Bounds on the lowest ²Σ⁺, ⁴Σ⁺ and ²Π levels of BH³⁺ at R = 0.8 bohr

Three electrons move in the continuum around fixed nuclei: B and H are a distance R apart, where R = 0.8. In atomic units Ĥ = h₁ + h₂ + h₃ + 1/r₁₂ + 1/r₁₃ + 1/r₂₃, with h = −∇²/2 − 5/r_B − 1/r_H. Energies omit the nuclear repulsion, 5/0.8 = 6.25. The point group is C∞v, of whose rotations about the z axis only multiples of 45° are used to sort the states. In each of the sectors ²Σ⁺ (totally symmetric), ⁴Σ⁺ and ²Π (transforming like x), the levels are E₀ ≤ E₁ ≤ …, with each multiplet counted once. Enclose E₀.

Bounds are rounded outwards (lower ones and ρ down, upper ones up). Percentage gaps come from the printed numbers.

The simplest bound unites the centres. With the hydrogen-like g_A = −∇²/2 − 6/r_A, h = (5/6)g_B + (1/6)g_H, so dropping the repulsion and filling each g's shells gives at least −40.5 for doublets (1s² 2s) and −27 for quartets (1s 2s 2p). The states of h below −0.93 are counted by the eigenvalues above 1 of its Birman–Schwinger kernel. Expanding that in 1300 Sturmians, with a bound on the rest, shows that eigenvalue number 31 is at most 0.898, so there are only 30: 10×σ + 6×π + 3×δ + φ. Gaussian orbitals |i⟩ approximate those, and 3×π + 5×σ + δ more allow for correlation. Bounds on their residuals prove h ≥ Σ eᵢ|i⟩⟨i| − 0.93(1 − P), where P projects on all 43. These are the main ones used below, with their radius about the centre of charge, their mean inverse distance from each kind of centre (which shows where they sit) and their e:

orbital | √⟨r²⟩ | ⟨1/r_B⟩ | ⟨1/r_H⟩ | e
1σ | 0.367 | 5.00 | 1.27 | −13.760
2σ | 0.927 | 1.42 | 1.94 | −4.813
1π | 1.01 | 1.33 | 0.98 | −4.060
3σ | 1.24 | 1.31 | 0.71 | −3.812
4σ | 1.8 | 0.73 | 0.81 | −2.105
5σ | 2.2 | 0.64 | 0.75 | −2.062
2π | 1.9 | 0.67 | 0.69 | −2.020
1δ | 1.9 | 0.64 | 0.58 | −1.936
3π | 2.4 | 0.62 | 0.51 | −1.869
6σ | 2.6 | 0.60 | 0.41 | −1.781
4π | 3.1 | 0.38 | 0.39 | −1.134
1φ | 3.2 | 0.37 | 0.36 | −1.112

Without repulsion a configuration has its bare energy, the sum of its e. Bazley's projection restores part of the repulsion: by Cauchy–Schwarz, 1/r₁₂ is at least the operator that is (Q r₁₂ Q)⁻¹ on a set Q of orbital pairs and 0 elsewhere. One use of it is to split Ĥ into pairs, as half the sum of hᵢ + hⱼ + 2/rᵢⱼ. Each term is then above −16.434 (³Σ⁺) as a triplet and −22.170 (¹Σ⁺) as a singlet. That gives (3/4)(−16.434 − 22.170) ≥ −28.953 for doublets, which have on average 3/2 pairs of each kind, and (3/2)(−16.434) ≥ −24.651 for quartets, whose three pairs are all triplets. With the three projected repulsions kept together, a state with an electron outside P is only known to lie above the other two electrons' bound plus that electron's −0.93. That is a ceiling on the bounds, at −24.744 − 0.93 = −25.674 for doublets and −17.454 − 0.93 = −18.384 for quartets. With all pairs in Q, the sectors with the lowest bounds are:

sector | lowest configuration | bare | configurations | E₀ ≥
²Σ⁺ | (1σ)² 2σ | −13.760 − 13.760 − 4.813 = −32.333 | 2990 | −27.354
²Π | (1σ)² 1π | −13.760 − 13.760 − 4.060 = −31.580 | 4382 | −26.679
²Δ | (1σ)² 1δ | −13.760 − 13.760 − 1.936 = −29.456 | 3284 | ceiling
²Φ | (1σ)² 1φ | −13.760 − 13.760 − 1.112 = −28.632 | 2238 | ceiling
⁴Σ⁺ | 1σ 2σ 3σ | −13.760 − 4.813 − 3.812 = −22.385 | 1265 | −19.670
⁴Π | 1σ 2σ 1π | −13.760 − 4.813 − 4.060 = −22.633 | 2070 | −19.664
⁴Σ⁻ | 1σ (1π)² | −13.760 − 4.060 − 4.060 = −21.880 | 1020 | −18.924
⁴Δ | 1σ 2σ 1δ | −13.760 − 4.813 − 1.936 = −20.509 | 1523 | ceiling
⁴Φ | 1σ 1π 1δ | −13.760 − 4.060 − 1.936 = −19.756 | 1030 | ceiling

The next bare energies in ²Σ⁺ are (1σ)² 3σ at −31.332, (1σ)² 4σ at −29.625 and (1σ)² 5σ at −29.582. The next bare energies in ⁴Σ⁺ are 1σ 2σ 4σ at −20.678, 1σ 2σ 5σ at −20.635 and 1σ 2σ 6σ at −20.354. The next bare energies in ²Π are (1σ)² 2π at −29.540, (1σ)² 3π at −29.389 and (1σ)² 4π at −28.654. With Q limited to pairs of the lowest orbitals (39 s in all), the ceiling and the first two levels' bounds are:

orbitals | ²Σ⁺ ceiling | E₀ ≥ | E₁ ≥ | ⁴Σ⁺ ceiling | E₀ ≥ | E₁ ≥ | ²Π ceiling | E₀ ≥ | E₁ ≥
2 | −26.133 | −29.016 | −27.972 | −18.751 | −21.387 | −19.842 | −26.133 | −29.264 | −27.224
4 | −26.126 | −29.009 | −27.964 | −18.504 | −21.387 | −19.680 | −26.126 | −27.247 | −27.217
5 | −26.081 | −27.924 | −27.257 | −18.497 | −19.886 | −19.673 | −26.081 | −27.197 | −27.172
7 | −26.072 | −27.881 | −27.165 | −18.470 | −19.854 | −19.322 | −26.072 | −27.187 | −27.163
13 | −26.069 | −27.875 | −27.158 | −18.469 | −19.849 | −19.321 | −26.069 | −27.164 | −26.274
17 | −26.054 | −27.849 | −27.126 | −18.460 | −19.818 | −18.628 | −26.054 | −27.149 | −26.259
30 | −26.049 | −27.842 | −27.113 | −18.459 | −19.809 | −18.625 | −26.049 | −27.134 | ceiling
35 | −25.965 | −27.708 | −26.990 | −18.422 | −19.739 | −18.570 | −25.965 | −27.019 | ceiling
43 | −25.674 | −27.354 | −26.656 | −18.384 | −19.670 | −18.521 | −25.674 | −26.679 | ceiling

For a normalized ψ of K symmetrized correlated Gaussians, λ = ⟨Ĥ⟩ is an upper bound and r = (Ĥ − λ)ψ is the residual. If λ < ρ ≤ E₁, then (Ĥ − E₀)(Ĥ − ρ) ≥ 0, which gives Temple's E₀ ≥ λ − ‖r‖²/(ρ − λ). Even with half its kinetic energy, h is certified to stay above −27. So with T the electrons' kinetic energy and any s > 0, Ĥ + c ≥ (T + s)/2 for c = 81 + s/2. Dividing the product by Ĥ + c discounts the residual's short wavelengths, and gives the weighted bound E₀ ≥ λ − μ(ρ + c)/(ρ − λ) for a certified μ ≥ 2⟨r|(T + s)⁻¹|r⟩. Both norms are rounded up far enough to cover the rounding of λ.

²Σ⁺ has ρ = −26.656, s = 20 and c = 91:

K | λ | ‖r‖² | μ | Temple's bound | weighted bound | seconds
4 | −26.739 | 212 | 0.475 | −2581.0 | −394.973 | 0.3
8 | −26.952 | 115 | 0.202 | −415.5 | −70.863 | 0.6
16 | −27.065 | 123 | 0.107 | −327.8 | −43.899 | 1.3
32 | −27.115 | 66.3 | 0.0291 | −171.6 | −31.195 | 3.7
64 | −27.128 | 32.5 | 0.00627 | −96.0 | −27.983 | 12
128 | −27.130 | 19.9 | 0.00131 | −69.2 | −27.308 | 41
256 | −27.1307 | 8.74 | 0.000224 | −45.6 | −27.1611 | 160

In the last row ρ − λ = 0.4747, so the weighted bound subtracts 0.000224·64.344/0.4747 ≤ 0.0304.

⁴Σ⁺ has ρ = −18.521, s = 20 and c = 91:

K | λ | ‖r‖² | μ | Temple's bound | weighted bound | seconds
4 | −19.273 | 137 | 0.329 | −201.5 | −50.983 | 0.3
8 | −19.522 | 105 | 0.167 | −124.5 | −31.614 | 0.7
16 | −19.609 | 66.3 | 0.0645 | −80.6 | −23.906 | 1.8
32 | −19.638 | 34.9 | 0.0154 | −50.9 | −20.638 | 4.5
64 | −19.645 | 20.7 | 0.00374 | −38.1 | −19.887 | 13
128 | −19.6468 | 10.4 | 0.000833 | −28.89 | −19.7005 | 44
256 | −19.6471 | 7.26 | 0.000195 | −26.10 | −19.6597 | 160

In the last row ρ − λ = 1.1261, so the weighted bound subtracts 0.000195·72.479/1.1261 ≤ 0.0126.

²Π has ρ = −25.674, s = 20 and c = 91 (its Gaussians also reach ²Φ, which Bazley's bound puts above −25.674):

K | λ | ‖r‖² | μ | Temple's bound | weighted bound | seconds
4 | −26.190 | 206 | 0.445 | −425.5 | −82.528 | 0.5
8 | −26.392 | 110 | 0.119 | −179.6 | −37.220 | 1.3
16 | −26.446 | 65.7 | 0.0384 | −111.6 | −29.696 | 3.2
32 | −26.462 | 42.9 | 0.0108 | −81.0 | −27.358 | 8.2
64 | −26.466 | 23.8 | 0.00342 | −56.6 | −26.749 | 22
128 | −26.4679 | 17.6 | 0.000811 | −48.7 | −26.5347 | 77
256 | −26.4682 | 9.45 | 0.000238 | −38.4 | −26.4878 | 240

In the last row ρ − λ = 0.7942, so the weighted bound subtracts 0.000238·65.326/0.7942 ≤ 0.0196.

Here are the lower bounds together. In brackets is each one's gap to the best upper bound, relative to the ionization energy (the ion's ground energy, from a separate trial function, less this level's upper bound: −24.551 + 27.130 = 2.579 for ²Σ⁺, −24.551 + 26.468 = 1.917 for ²Π) and the mean electron repulsion (2.534 for ⁴Σ⁺).

method | ²Σ⁺ | ⁴Σ⁺ | ²Π
united centres | −40.5 (518%) | −27 (290%) | −40.5 (732%)
bare | −32.333 (202%) | −22.385 (108%) | −31.580 (267%)
pairs | −28.953 (71%) | −24.651 (197%) | −28.953 (130%)
Bazley, 43 orbitals | −27.354 (8.7%) | −19.670 (0.90%) | −26.679 (11%)
Temple | −45.6 (716%) | −26.10 (255%) | −38.4 (622%)
weighted | −27.1611 (1.2%) | −19.6597 (0.50%) | −26.4878 (1.0%)
E₀ ∈ | [−27.1611, −27.1307] | [−19.6597, −19.6471] | [−26.4878, −26.4682]

⁴Σ⁺ − ²Σ⁺ is in [7.4710, 7.5140], and the first row whose bound on ⁴Σ⁺ proves that order is "united centres". ²Π − ²Σ⁺ is in [0.6429, 0.6929], and the first row whose bound on ²Π proves that order is "Bazley, 43 orbitals". Adding 6.25 for the centres puts ²Σ⁺ above −20.912, at least 1.560 above separated ground-state B³⁺ + H (at most −(5 − 5/16)² − 1/2 ≤ −22.472, by a screened 1s² trial function). The lowest doublet is ²Σ⁺, as the same methods give ²Π ≥ −26.4878 and at least −25.674 in every other sector. With only ⁴Π ≥ −19.664 from Bazley's projection, this does not prove ⁴Σ⁺ to be the lowest quartet. The last trial functions have these means, which are not bounds (Σ runs over the electrons or their pairs, and equivalent centres are averaged):

state | kinetic energy | r₁₂ | Σ1/rᵢⱼ | Σ1/r_B | Σ1/r_H
²Σ⁺ | 24.650 | 0.985 | 4.787 | 10.477 | 4.182
⁴Σ⁺ | 17.873 | 1.48 | 2.534 | 7.268 | 3.714
²Π | 23.676 | 1.07 | 4.607 | 10.278 | 3.364